A sum of squares for an Ising model with transverse fields on some sites on the complete graph of five sites

Each site has a spin ½ with Pauli matrices X, Y, Z, and a string is a product of these. Enclose the lowest eigenvalue E₀ of
  (a) H = Z₁Z₂ + Z₁Z₃ + Z₁Z₄ + Z₁Z₅ + Z₂Z₃ + Z₂Z₄ + Z₂Z₅ + Z₃Z₄ + Z₃Z₅ + Z₄Z₅ − 2X₄ − X₅
  (b) H = −Z₁Z₂ − Z₁Z₃ − Z₁Z₄ − Z₁Z₅ − Z₂Z₃ − Z₂Z₄ − Z₂Z₅ − Z₃Z₄ − Z₃Z₅ − Z₄Z₅ − X₂ − 4X₅
  (c) H = −Z₁Z₂ − Z₁Z₃ − Z₁Z₄ − Z₁Z₅ − Z₂Z₃ − Z₂Z₄ − Z₂Z₅ − Z₃Z₄ − Z₃Z₅ − Z₄Z₅ − X₃ − 2X₅

Bounds are rounded outwards (lower ones down, upper ones up). Unless stated otherwise, percentages come from the rounded numbers as printed.

(a) Giving each term its own lowest eigenvalue, E₀ ≥ −13. The aim is to write the energy as a constant plus squares A†A, whose means cannot be negative. H is unchanged by the site permutations (1 2 3) and (1 2). Average the ground state over the group that these generate, and write ≃ between operators that then have equal means. Then H ≃ 3Z₁Z₂ + 3Z₁Z₄ + 3Z₁Z₅ + Z₄Z₅ − 2X₄ − X₅. In A†A, two strings with real coefficients leave a cross term only if they commute, and a relative factor i reverses that. Take
  A₁ = 1 + Z₁Z₂ + Z₁Z₃ + Z₂Z₃
    A₁² = 4 + 4Z₁Z₂ + 4Z₁Z₃ + 4Z₂Z₃ ≃ 4 + 12Z₁Z₂
  A₂ = 6 − 4X₄ − 2X₅ + 3iZ₁Y₄ + 3iZ₂Y₄ + 3iZ₃Y₄ + 4iY₄Z₅ − 2iZ₄Y₅
    A₂†A₂ = 103 − 48X₄ − 24X₅ + 24Z₁Z₄ + 24Z₂Z₄ + 24Z₃Z₄ + 24Z₄Z₅ + 18Z₁Z₂ + 18Z₁Z₃ + 24Z₁Z₅ + 18Z₂Z₃ + 24Z₂Z₅ + 24Z₃Z₅ ≃ 103 − 48X₄ − 24X₅ + 72Z₁Z₄ + 24Z₄Z₅ + 54Z₁Z₂ + 72Z₁Z₅
Let W = 3A₁² + 2A₂†A₂, and compare it with the energy term by term:
operator | coefficient in W | in 48H
Z₁Z₂ | 3·12 + 2·54 = 144 | 144
Z₁Z₄ | 2·72 = 144 | 144
Z₁Z₅ | 2·72 = 144 | 144
Z₄Z₅ | 2·24 = 48 | 48
X₄ | 2·(−48) = −96 | −96
X₅ | 2·(−24) = −48 | −48
1 | 3·4 + 2·103 = 218 | 0
So 48H ≃ W − 218. As ⟨W⟩ ≥ 0, E₀ ≥ −109/24 ≥ −4.5417.

For an upper bound, take these blocks side by side (unnormalized, with Z = 1 on ↑):
  |↓↑↑⟩ + 3|↓↑↓⟩ + 2|↓↓↑⟩ + 3|↓↓↓⟩ on sites 1, 4 and 5, with ⟨Z₁⟩ = −1, ⟨X₄⟩ = 22/23, ⟨Z₄⟩ = ⟨Z₄Z₅⟩ = −3/23, ⟨X₅⟩ = 18/23, ⟨Z₅⟩ = −13/23, ⟨Z₁Z₄⟩ = 3/23, ⟨Z₁Z₅⟩ = 13/23
  |↑↑⟩ on sites 2 and 3, with ⟨Z₂⟩ = ⟨Z₃⟩ = ⟨Z₂Z₃⟩ = 1
A term's mean is the product of its parts' means in the blocks. This gives ⟨H⟩ = −1 − 1 + 3/23 + 13/23 + 1 − 3/23 − 13/23 − 3/23 − 13/23 − 3/23 − 2·(22/23) − 18/23 = −104/23 ≤ −4.5217.

Hence −4.5417 ≤ E₀ ≤ −4.5217, a gap of 0.44% of the trial energy's depth below the spectrum's mean (at 0). Numerically (uncertified) E₀ ≈ −4.5280, so the lower bound has 69% of the slack. Of the unrounded lower bound's slack in the ground state, in shares rounded to add up, the squares in turn hold 0%, 100%.

(b) Term by term, E₀ ≥ −15. H is unchanged by the site permutations (1 3 4) and (1 3). Average the ground state over the group that these generate, and write ≃ between operators that then have equal means. Then H ≃ −3Z₁Z₂ − 3Z₁Z₃ − 3Z₁Z₅ − Z₂Z₅ − X₂ − 4X₅. Take
  A₁ = 3 − 3Z₁Z₂ − X₂
    A₁² = 19 − 18Z₁Z₂ − 6X₂
  A₂ = Z₁Z₂ + 3Z₁Z₃ − 6Z₁Z₅ + 4iZ₁Y₅
    A₂†A₂ = 62 + 6Z₂Z₃ − 12Z₂Z₅ − 36Z₃Z₅ − 48X₅ ≃ 62 + 6Z₁Z₂ − 12Z₂Z₅ − 36Z₁Z₅ − 48X₅
Let W = 2A₁² + A₂†A₂:
operator | in W | in 12H
Z₁Z₂ | 2·(−18) + 6 = −30 | −36
Z₁Z₃ | 0 | −36
Z₁Z₅ | −36 | −36
Z₂Z₅ | −12 | −12
X₂ | 2·(−6) = −12 | −12
X₅ | −48 | −48
1 | 2·19 + 62 = 100 | 0
So 12H ≃ W − 100 − 6Z₁Z₂ − 36Z₁Z₃. As ⟨W⟩ ≥ 0 and no string's mean exceeds 1 in size, E₀ ≥ (−100 − 6 − 36)/12 = −71/6 ≥ −11.8334.

For an upper bound, take these blocks side by side:
  5|↑↑↑⟩ + 2|↑↑↓⟩ on sites 1, 4 and 5, with ⟨Z₁⟩ = ⟨Z₄⟩ = ⟨Z₁Z₄⟩ = 1, ⟨X₅⟩ = 20/29, ⟨Z₅⟩ = ⟨Z₁Z₅⟩ = ⟨Z₄Z₅⟩ = 21/29
  7|↑↑⟩ + |↓↑⟩ on sites 2 and 3, with ⟨X₂⟩ = 7/25, ⟨Z₂⟩ = ⟨Z₂Z₃⟩ = 24/25, ⟨Z₃⟩ = 1
This gives ⟨H⟩ = −24/25 − 1 − 1 − 21/29 − 24/25 − 24/25 − (24/25)·(21/29) − 1 − 21/29 − 21/29 − 7/25 − 4·(20/29) = −1709/145 ≤ −11.7862.

Hence −11.8334 ≤ E₀ ≤ −11.7862, a gap of 0.40% of the trial energy's depth below the spectrum's mean (at 0). Numerically E₀ ≈ −11.7916, so the lower bound has 89% of the slack. The squares hold 24%, 33%, and the leftover terms 43%.

(c) Term by term, E₀ ≥ −13. H is unchanged by the site permutations (1 2 4) and (1 2). Average the ground state over the group that these generate, and write ≃ between operators that then have equal means. Then H ≃ −3Z₁Z₂ − 3Z₁Z₃ − 3Z₁Z₅ − Z₃Z₅ − X₃ − 2X₅. Take
  A₁ = 11Z₁Z₂ − 12Z₂Z₃ + 3iZ₂Y₃
    A₁†A₁ = 274 − 264Z₁Z₃ − 72X₃
  A₂ = 6Z₁ + 2Z₃ − 9Z₅ + 4iY₅
    A₂†A₂ = 137 + 24Z₁Z₃ − 108Z₁Z₅ − 36Z₃Z₅ − 72X₅
Let W = A₁†A₁ + 2A₂†A₂:
operator | in W | in 72H
Z₁Z₂ | 0 | −216
Z₁Z₃ | −264 + 2·24 = −216 | −216
Z₁Z₅ | 2·(−108) = −216 | −216
Z₃Z₅ | 2·(−36) = −72 | −72
X₃ | −72 | −72
X₅ | 2·(−72) = −144 | −144
1 | 274 + 2·137 = 548 | 0
So 72H ≃ W − 548 − 216Z₁Z₂. Thus E₀ ≥ (−548 − 216)/72 = −191/18 ≥ −10.6112.

For an upper bound, take these blocks side by side:
  |↓↓↑⟩ + 4|↓↓↓⟩ on sites 1, 2 and 5, with ⟨Z₁⟩ = ⟨Z₂⟩ = −1, ⟨X₅⟩ = 8/17, ⟨Z₅⟩ = −15/17, ⟨Z₁Z₂⟩ = 1, ⟨Z₁Z₅⟩ = ⟨Z₂Z₅⟩ = 15/17
  |↑↓⟩ + 7|↓↓⟩ on sites 3 and 4, with ⟨X₃⟩ = 7/25, ⟨Z₃⟩ = −24/25, ⟨Z₄⟩ = −1, ⟨Z₃Z₄⟩ = 24/25
This gives ⟨H⟩ = −1 − (−1)·(−24/25) − (−1)·(−1) − 15/17 − (−1)·(−24/25) − (−1)·(−1) − 15/17 − 24/25 − (−24/25)·(−15/17) − (−1)·(−15/17) − 7/25 − 2·(8/17) = −4503/425 ≤ −10.5952.

Hence −10.6112 ≤ E₀ ≤ −10.5952, a gap of 0.15% of the trial energy's depth below the spectrum's mean (at 0). Numerically E₀ ≈ −10.5994, so the lower bound has 74% of the slack. The squares hold 50%, 50%, and the leftover terms 0%.